The fourth heavy-hole miniband of a GaAs/AlGaAs superlattice with eight layers in 14.9 nm

At zero in-plane momentum, a heavy hole's envelope u(z) has H = −(d/dz) p (d/dz) + V, with p = (38.1/m) meV nm² for a relative mass m. These model layers repeat without end:

layer | material | d (nm) | V (meV) | m
1 | Al0.4Ga0.6As | 1.5 | 200 | 0.39
2 | GaAs | 2.5 | 0 | 0.35
3 | Al0.4Ga0.6As | 1.2 | 200 | 0.39
4 | GaAs | 2 | 0 | 0.35
5 | Al0.4Ga0.6As | 1.5 | 200 | 0.39
6 | GaAs | 2.5 | 0 | 0.35
7 | Al0.4Ga0.6As | 1.2 | 200 | 0.39
8 | GaAs | 2.5 | 0 | 0.35

Enclose miniband 4 for all Bloch vectors, in meV.

All bounds are rounded outwards (lower ones down, upper ones up). Widths, gaps and percentages come from the printed bounds.

A free (Neumann) cut lets u jump, so it can only lower the levels. A hard (Dirichlet) one forces u = 0, and can only raise them. Neither leaves any dependence on the Bloch vector. Cutting all eight interfaces leaves boxes with levels V + p(jπ/d)², from j = 0 if free and j = 1 if hard. Here p ≈ 97.69, 108.86, 97.69, 108.86, 97.69, 108.86, 97.69, 108.86 and pπ²/d² ≈ 428.5, 171.9, 669.6, 268.6, 428.5, 171.9, 669.6, 171.9. Rounded outwards, the free levels start 0, 0, 0, 0, 171 and the hard ones 172, 172, 172, 269, 629.

Cutting through the middles of layers 1, 3, 5 and 7 leaves four wells.

between layers | lowest free levels ≥ | lowest hard levels ≤
1 and 3 | 49.5, 186.1 | 80.2, 317.9
3 and 5 | 61.7, 227.8 | 107.4, 423.6
5 and 7 | 49.5, 186.1 | 80.2, 317.9
7 and 1 | 49.5, 186.1 | 80.2, 317.9

Sorted, these put miniband 4 in [61.7, 107.4] and miniband 5 above 186.1, which proves a gap between them.

Each level is certified by a count. A layer's solution with end values u and w gives ⟨H − E⟩ = a(u² + w²) − 2buw, where q = √(|E − V|/p), a = pq cot qd and b = pq/sin qd (hyperbolic if E < V). Adding these forms gives an exact Schur complement, a cyclic matrix in which neighbouring interfaces couple by −b (the last by +b if u is antiperiodic). So the levels below E number Σ ⌊qd/π⌋, over layers with E > V, plus that matrix's negative pivots (Wittrick–Williams).

By Floquet theory the bottom of miniband 4 is the fourth antiperiodic level. At E = 87.5, with p and q unrounded in the later columns:

layer | E − V | q | qd | a | b
1 | −112.5 | 1.0731 | 1.610 | 113.57 | 43.67
2 | 87.5 | 0.8966 | 2.241 | −77.41 | 124.57
3 | −112.5 | 1.0731 | 1.288 | 122.11 | 62.61
4 | 87.5 | 0.8966 | 1.793 | −22.06 | 100.06
5 | −112.5 | 1.0731 | 1.610 | 113.57 | 43.67
6 | 87.5 | 0.8966 | 2.241 | −77.41 | 124.57
7 | −112.5 | 1.0731 | 1.288 | 122.11 | 62.61
8 | 87.5 | 0.8966 | 2.241 | −77.41 | 124.57

From the interface before layer 1, the diagonal is 36.16, 36.16, 44.70, 100.05, 91.51, 36.16, 44.70, 44.70 and the corner entry 124.57. These rounded entries have pivots 36.2, −16.6, 981, 96.1, −12.7, 186, −38.7, 23.3, of the same signs as the exact ones, so the count is 0 + 3 = 3 and the bottom is above 87.5.

The top of miniband 4 is the fourth periodic level. At E = 90.4:

layer | E − V | q | qd | a | b
1 | −109.6 | 1.0592 | 1.589 | 112.48 | 44.09
2 | 90.4 | 0.9113 | 2.278 | −84.82 | 130.52
3 | −109.6 | 1.0592 | 1.271 | 121.15 | 63.02
4 | 90.4 | 0.9113 | 1.823 | −25.52 | 102.43
5 | −109.6 | 1.0592 | 1.589 | 112.48 | 44.09
6 | 90.4 | 0.9113 | 2.278 | −84.82 | 130.52
7 | −109.6 | 1.0592 | 1.271 | 121.15 | 63.02
8 | 90.4 | 0.9113 | 2.278 | −84.82 | 130.52

From the interface before layer 1, the diagonal is 27.66, 27.66, 36.33, 95.63, 86.96, 27.66, 36.33, 36.33 and the corner entry −130.52. These rounded entries have pivots 27.7, −42.6, 436, 86.5, −34.3, 84.3, −166, −6.5, of the same signs as the exact ones, so the count is 0 + 4 = 4 and the top is below 90.4.

Bisecting on the same count gives the levels for each choice of cut:

cut at | bottom ≥ | top ≤ | excess over the last row's width | time
every interface | 0 | 269 | 9542% | –
every barrier | 61.7 | 107.4 | 1538% | 0.3 s
middle of layer 1 only | 86.75 | 90.86 | 47% | 52 ms on average
middle of layer 2 only | 75 | 191 | 4058% | –
middle of layer 3 only | 76.7 | 97.0 | 628% | –
middle of layer 4 only | 86 | 193 | 3735% | –
middle of layer 5 only | 79.8 | 95.2 | 452% | –
middle of layer 6 only | 77 | 191 | 3986% | –
middle of layer 7 only | 87.15 | 90.63 | 25% | –
middle of layer 8 only | 74 | 193 | 4165% | –
no cut | 87.57 | 90.36 | – | 31 ms

The free cut in layer 3 loses about 11 at the bottom. Adding γu² just after it and subtracting γu² just before it changes nothing in the uncut crystal, but makes the bound 84.27 at γ = 110, 87.56 at γ = 230 and 81.66 at γ = 460 meV nm. These γ are chosen from the uncut crystal's edge state, as about half, once and twice its p(du/dz)/u ≈ 228 there.

With no cut, the bottom is also at most 87.58 and the top at least 90.35, so the width lies in [2.77, 2.79]. Miniband 3 ends in [74.16, 74.17], so the gap below lies in [13.40, 13.42]. Miniband 5 starts in [192.39, 192.40], so the gap above lies in [102.03, 102.05].